The shared deuteron in the enol of malonaldehyde

In the enol of malonaldehyde (SMILES O=C/C=C\O), let x be the part of the nuclei's displacement that changes sign when the deuteron moves from one O to the other, and y the accompanying part that does not, in mass-weighted units of 0.455 and 0.488 √u Å. In cm⁻¹, on the whole plane,

H = −81.5 ∂²/∂x² − 70.7 ∂²/∂y² + V(x) + 1990(y − x²)², V = −1894.2x² + 1017.1x⁴.

The surface was fitted to MP2/def2-TZVP energies near the valley, for |x| ≤ 1 (rms error 40 cm⁻¹); the rounded numbers define H. With other modes frozen and an approximate barrier, its splittings can be far from the molecule's. Bound the lowest levels that are even and odd in x, E₀ and E₁, and δ = E₁ − E₀. All claims are about this model, not about experiment.

Bounds, including intermediate ones, derived ones and any figure marked "at least", are rounded outwards (lower ones down, upper ones up). Percentages and values of δ come from the printed numbers.

The valley y = x² has minima of −881.9 at x = ±0.965. At each x, the motion in y is an oscillator with ground energy √(70.7·1990) ≥ 375.090. Replacing it by that number lowers H (Brattsev and Epstein's form of the Born–Oppenheimer bound). The remaining −81.5 d²/dx² + V has certified levels above −412.876 and −348.461, so E₀ and E₁ are at least −37.786 and 26.629.

The same oscillator state, f(x)exp(−a(y − x²)²/2) with a = √(1990/70.7), gives Born and Huang's upper bounds. Its dependence on x adds 2·81.5·ax² ≤ 864.8x² to V, and the levels are at most 358.942 and 616.428. Holding the Gaussian at y = 0.37 instead turns V into 272.431 − 3366.8x² + 3007.1x⁴, and gives 279.887 and 438.339.

For a convergent lower bound, set aside 0.2 of the spring as a fixed oscillator:

1990(y − x²)² = 398(y − 0.37)² + 1592S² − (398/0.8)(x² − 0.37)², S = y − 0.37 − (x² − 0.37)/0.8.

V plus the negative term is about −16362.76 + 4293.47x² + 519.6(x² − 5.6)². So H is two oscillators, with quanta 1183.1 and 335.49, plus squares. Bazley and Fox's S² ≥ SPS, with P the projector on products of N states in x, of one parity, and L in y, and the like for the other square, leaves a finite matrix. The upper ends are Ritz values in (N + 1) × (L + 1) states. Past 8 × 6, each row is the tightest on E₀ of three sizes tried.

N × L | E₀ | E₁ | δ | time
3 × 2 | [−8151, 195] | [−6810, 288] | [−7005, 8439] | 20 ms
4 × 3 | [−5442, 175] | [−4057, 268] | [−4232, 5710] | 20 ms
6 × 4 | [−225, 169] | [240, 260] | [71, 485] | 30 ms
8 × 6 | [164.5, 166.1] | [255.5, 257.2] | [89.4, 92.7] | 30 ms
8 × 11 | [165.677, 165.714] | [256.791, 256.825] | [91.077, 91.148] | 60 ms
11 × 15 | [165.70958, 165.70983] | [256.82042, 256.82066] | [91.11059, 91.11108] | 200 ms

This passes the adiabatic lower bound at 8 × 6. Relative to the zero-point energy 1050, that bound is off by 19%, Born and Huang's by 18% and the fixed Gaussian's by 11%. For this model of the enol of malonaldehyde with a deuteron, the best bounds above give 91.11059 ≤ δ ≤ 91.11108. Differences of one-sided bounds are not bounds: the valley alone gives δ ≈ 64.415 (too low), Born and Huang's state gives δ ≈ 257.486 (too high) and the fixed Gaussian gives δ ≈ 158.452 (too high). E₀ lies below the saddle's energy plus the zero-point energy in y, by at least 200.

Gaps and ratios use the printed bounds unless stated. Intermediate decimals and uncertified values are each rounded from full precision.